Quantum bond vibrations in the cation of pyracylene, C₁₄H₈⁺

In a Su–Schrieffer–Heeger model without Coulomb terms, 13 π electrons in all, each of spin ½, move on 14 carbon atoms, bonded along 1–2–3–4–5–6–7–8–9–10–11–12–13–14–6, 1–12, 3–13, 9–14. The one-electron matrix h has −t on each of the 17 bonds, and each t is the coordinate of its own untruncated oscillator, with the potential (t − 1)²/κ and the quantum ω. In units of an unstrained bond's hopping, κ = 0.8 and ω = 0.1. Enclose the ground energy E, counted from the free oscillators' zero-point energy.

Bounds are rounded outwards (lower ones down, upper ones up), and both terms of a bond's energy are rounded so as to lower it. The tables' gaps come from the printed numbers.

At t = 1, det(x + h) = x(x − 1)³(x + 1)²(x − 2)(x + 2)(x² + 2x − 1)(x² − 3)(x² − x − 4). The occupied Hückel levels are −2.562, −2.000, −1.732, −1.000, −1.000, −1.000, −0.414, the last singly, which before rounding give −19.001. A Lewis structure that doubles 1–2, 3–13, 4–5, 6–14, 7–8, 9–10, at t = 1.8, gives E ≤ −6·2.8 = −16.8.

At any geometry the electrons' energy is at least −tr|X| − μ, with X = h − μ, and tr|X| ≤ tr(A + XA⁻¹X)/2 for every matrix A > 0. That is quadratic in the t's, so H lies above a set of softened harmonic oscillators. For μ = 0 and a diagonal A, each atom adds −A/2. A bond gains −ct², with c the mean of 1/A on its two atoms, and its ground energy is −c/(1 − κc) + (ω/2)(√(1 − κc) − 1).
A = 2.4, as in McClelland's bound, gives E ≥ −14·1.2 − 17(0.625 + 0.0092) = −27.5814. Better, take A = 2.2 on the eight atoms with two bonds and 2.6 on the six atoms with three bonds:
four bonds of type 2–2: c = 5/11, 1 − κc = 7/11, energy −0.7143 − 0.0102
eight bonds of type 2–3: c = 60/143, 1 − κc = 95/143, energy −0.6316 − 0.0093
five bonds of type 3–3: c = 5/13, 1 − κc = 9/13, energy −0.5556 − 0.0084
So E ≥ −(8·2.2 + 6·2.6)/2 − 4·0.7245 − 8·0.6409 − 5·0.564 = −27.4452.

From above, relaxing the bonds to t = 1 + κp, with p the bond order, moves the levels to −3.66, −2.84, −2.58, −1.57, −1.51, −1.41, −0.66, at an elastic cost of 4.415. From the unrounded levels, that determinant gives E ≤ −23.388, and mixing in states with one phonon and one electron–hole pair gives E ≤ −23.459 (20 ms). The tables give upper minus lower bound relative to the upper bound's gain over Hückel, here 4.458. The choice A = |X|, with μ at the Fermi level, makes the inequality exact at one geometry, but here μ lies on the half-filled level, so |X| is singular. The first two rows are worked above, and the last bound is a separate certificate with a full matrix A.
A | E ≥ | gap
a number | −27.5814 | 92%
by number of bonds | −27.4452 | 89%
optimized (20 ms) | −23.910 | 10%

The optimized A leaves frequencies of 0.26 to 0.81 times ω. Against the determinant it loses 0.522, 35% of that in the potential's minimum and 65% in zero-point energy, while the phonon admixture gains 0.071. Uncertified:
bonds | relaxed t | mean t in the lower bound
1–2, 7–8 | 1.58 | 1.58
1–12, 2–3, 6–7, 8–9 | 1.37 | 1.36
3–4, 5–6, 9–10, 11–12 | 1.52 | 1.50
3–13, 6–14, 9–14, 12–13 | 1.34 | 1.34
4–5, 10–11 | 1.50 | 1.50
13–14 | 1.54 | 1.51

one change | range of relaxed t | E ≥, optimized A | E ≤ | gap
ω = 0.03 | as above | −23.658 | −23.410 | 5.6%
ω = 0.3 | as above | −24.519 | −23.577 | 21%
ω = 0.5 | as above | −25.049 | −23.675 | 29%
ω = 1 | as above | −26.223 | −23.865 | 48%
κ = 0.1 | 1.04 to 1.07 | −19.664 | −19.559 | 19%
κ = 0.2 | 1.09 to 1.14 | −20.281 | −20.116 | 15%
κ = 0.3 | 1.13 to 1.21 | −20.890 | −20.673 | 13%
κ = 1.2 | 1.49 to 1.90 | −26.341 | −25.694 | 9.7%
κ = 1.5 | 1.59 to 2.13 | −28.189 | −27.376 | 9.7%